Ground-state conditions on ⟨Z⟩ for the spin-1/2 XYZ model in a field on the pendant-spin tungsten carbide net, J = (1, 1), η = 0.8, Δ = 0.2, h = 2

Spins 1/2 with Pauli matrices X, Y, Z sit on the infinite tungsten carbide net with one extra site hanging from every site. Its 3D cell has four sites (A1, A2, B1, B2), and A2(−1,0,0) is A2 shifted by (−1,0,0) cells. Each cell's eight bonds form two symmetry classes:
class 1, J₁ = 1: A1–A2, A1–A2(−1,0,0), A1–A2(0,1,0), A1–A2(0,0,1), A1–A2(−1,0,1), A1–A2(0,1,1) (making a connected net)
class 2, J₂ = 1: A1–B1, A2–B2 (to the pendant sites, making dimers)
H = Σ J (XᵢXⱼ + η YᵢYⱼ + Δ ZᵢZⱼ) − h Σ Zᵢ counts each bond once, with η = 0.8, Δ = 0.2 and h = 2. Bound m(B), the mean of ⟨Z⟩ over the B sites, from both sides, for every periodic state that has the least energy per site, e.

Bounds and ranges are rounded outwards (lower ends down, upper ends up). Widths and percentages come from the printed numbers.

Let x₁, x₂ be the means of ⟨XX⟩ over each class, y₁, y₂ those of ⟨YY⟩ over each class, z₁, z₂ those of ⟨ZZ⟩ over each class and m(A), m(B) those of ⟨Z⟩ over each letter's sites. Then e = 1.5 x₁ + 0.5 x₂ + 1.2 y₁ + 0.4 y₂ + 0.3 z₁ + 0.1 z₂ − m(A) − m(B). A ground state is stationary, ⟨[H, O]⟩ = 0 for any local O. It is also stable, ⟨P†[H, P]⟩ ≥ 0, as no local operator P can lower its energy (Bratteli–Kishimoto–Robinson). Both conditions are linear in the state, so they survive averaging over symmetries.

Call B1 site 0 and its neighbour A1 site 1. Then
  [H, X₀]/2i = −2Y₀ + 0.2 Y₀Z₁ − 0.8 Z₀Y₁
  [H, Y₀]/2i = 2X₀ − 0.2 X₀Z₁ + Z₀X₁
For P = aX₀ + ibY₀, stability reads a²(2m(B) − 0.2 z₂ − 0.8 y₂) + 2ab(−2 + 0.2 m(A)) + b²(2m(B) − 0.2 z₂ − x₂) ≥ 0 for all real a and b. In particular a = ±b gives 4m(B) − 0.4 z₂ − 0.8 y₂ − x₂ − 4 + 0.4 m(A) ≥ 0 and 4m(B) − 0.4 z₂ − 0.8 y₂ − x₂ + 4 − 0.4 m(A) ≥ 0.
Stationarity of Y₀X₁, with equivalent strings merged and A2 as site 2, is
  m(B) − 0.8 m(A) + 2x₂ − 2y₂ + 1.2 ⟨Y₀Y₁Z₂⟩ − 4.8 ⟨Y₀Z₁Y₂⟩ = 0.

Any state bounds e from above. These repeat a unit along the given cell vectors, perhaps with commuting or disjoint gates on top, so that interval arithmetic can evaluate them on the infinite lattice.
optimized unit | repeated by | e ≤
four unentangled spins | (1,0,0) (0,1,0) (0,0,1) | −2.7263
four spins with 8 commuting gates exp(−iθSᶻSᶻ), one a bond, in local axes | (1,0,0) (0,1,0) (0,0,1) | −2.7992
one 16-site cluster | (2,2,0) (1,0,1) (0,1,1) | −2.7698
one 16-site cluster joined by two 4-site gates | (1,0,1) (1,0,−1) (0,2,0) | −2.7906

The matrix ⟨P†Q⟩ over any list of operators is positive semidefinite in every state. A ground state averaged over symmetries keeps its energy, so entries can be equated under translations and 24 point operations, and many vanish or coincide by spin symmetries and time reversal. Optimizing over the remaining entries, or moments, is a semidefinite program, whose dual certificate is verified in interval arithmetic. Lists are centred on A1 and B1, with 1 included, and reach is the sum of an operator's sites' distances from the centre, in bonds. This positivity uses X, Y, Z to reach 3 (288+102); H's own bond strings to reach 3 (129+21); other Pauli strings on bonds to reach 1 (42+6). Stability uses X, Y, Z to reach 1 (24+6); bond strings to reach 1 (63+9). The equations come from those short products O of two listed operators whose commutator needs no new moment. Each row minimizes and maximizes m(B), and also e where no trial energy is assumed.
row | constraints | moments | equations | m(B) | width, of the possible 2 | e | seconds for m(B)
1 | positivity, and e at most the unentangled state's | 1148 | 0 | 0.603 to 0.999 | 20% | ≥ −2.8337 | 5
2 | positivity, and e at most the best trial state's | 1148 | 0 | 0.744 to 0.973 | 11% | ≥ −2.8337 | 5
3 | positivity and stationarity, with no trial state | 1148 | 23 | −0.999 to 0.998 | 99.9% | −2.8276 to 2.8773 | 5
4 | row 3, and stability for P on one site | 1148 | 23 | 0.713 to 0.998 | 14% | −2.8276 to −1.6000 | 4
5 | row 3, and stability for sums of one-site operators | 1148 | 23 | 0.716 to 0.984 | 13% | −2.8276 to −1.6011 | 5
6 | row 5, with bond strings in those sums | 1400 | 38 | 0.736 to 0.982 | 12% | −2.8276 to −1.6690 | 7
7 | row 6 without stationarity | 1400 | 0 | 0.735 to 0.982 | 12% | −2.8309 to −1.6677 | 6
8 | row 6, and e at most the best trial state's | 1400 | 38 | 0.869 to 0.933 | 3.2% | ≥ −2.8276 | 7
9 | row 8 with longer lists | 3247 | 154 | 0.878 to 0.918 | 2.0% | ≥ −2.8190 | 43

Row 9 takes other Pauli strings on bonds to reach 3 (258+42) for positivity and X, Y, Z to reach 2 (102+24) for stability. The trial energy alone (row 2) leaves a window of 0.229, stability and stationarity alone (row 6) leave 0.246, and together (row 8) they leave 0.064. With no wavefunction at all, the conditions prove e ≤ −1.6690, which is weaker than even the unentangled state.

The rows' certificates aren't printed. Row 9 gives the best lower bound on e, and a trial state the best upper one. So −2.8190 ≤ e ≤ −2.7992, which is 0.0729 to 0.0927 below the unentangled state's −2.7263.
The result is 0.878 ≤ m(B) ≤ 0.918, from row 9. The unentangled state has 0.895, and the best trial state has 0.890. Row 8 also bounds other symmetry-averaged means:
mean | proved range
x₁ | −0.930 to −0.686
x₂ | −0.436 to −0.291
y₁ | −0.350 to −0.059
XX on A1–A1(1,0,0) (2 steps apart) | 0.662 to 0.932
XX on A1–A1(0,0,1) (2 steps apart) | 0.653 to 0.934
XX on A1–A2(1,1,0) (3 steps apart) | −0.931 to −0.645

At other fields, row 6 needs no trial state to give:
h | m(B) | e | width of e's range, relative to its lower end
0.5 | −0.371 to 0.945 | −2.1859 to −0.9934 | 55%
1 | −0.050 to 0.965 | −2.3457 to −1.0079 | 57%
1.5 | 0.483 to 0.975 | −2.5671 to −1.2393 | 52%
2.5 | 0.850 to 0.987 | −3.1166 to −2.1293 | 32%
3 | 0.908 to 0.992 | −3.4289 to −2.6087 | 24%
4 | 0.961 to 0.999 | −4.1115 to −3.6033 | 12%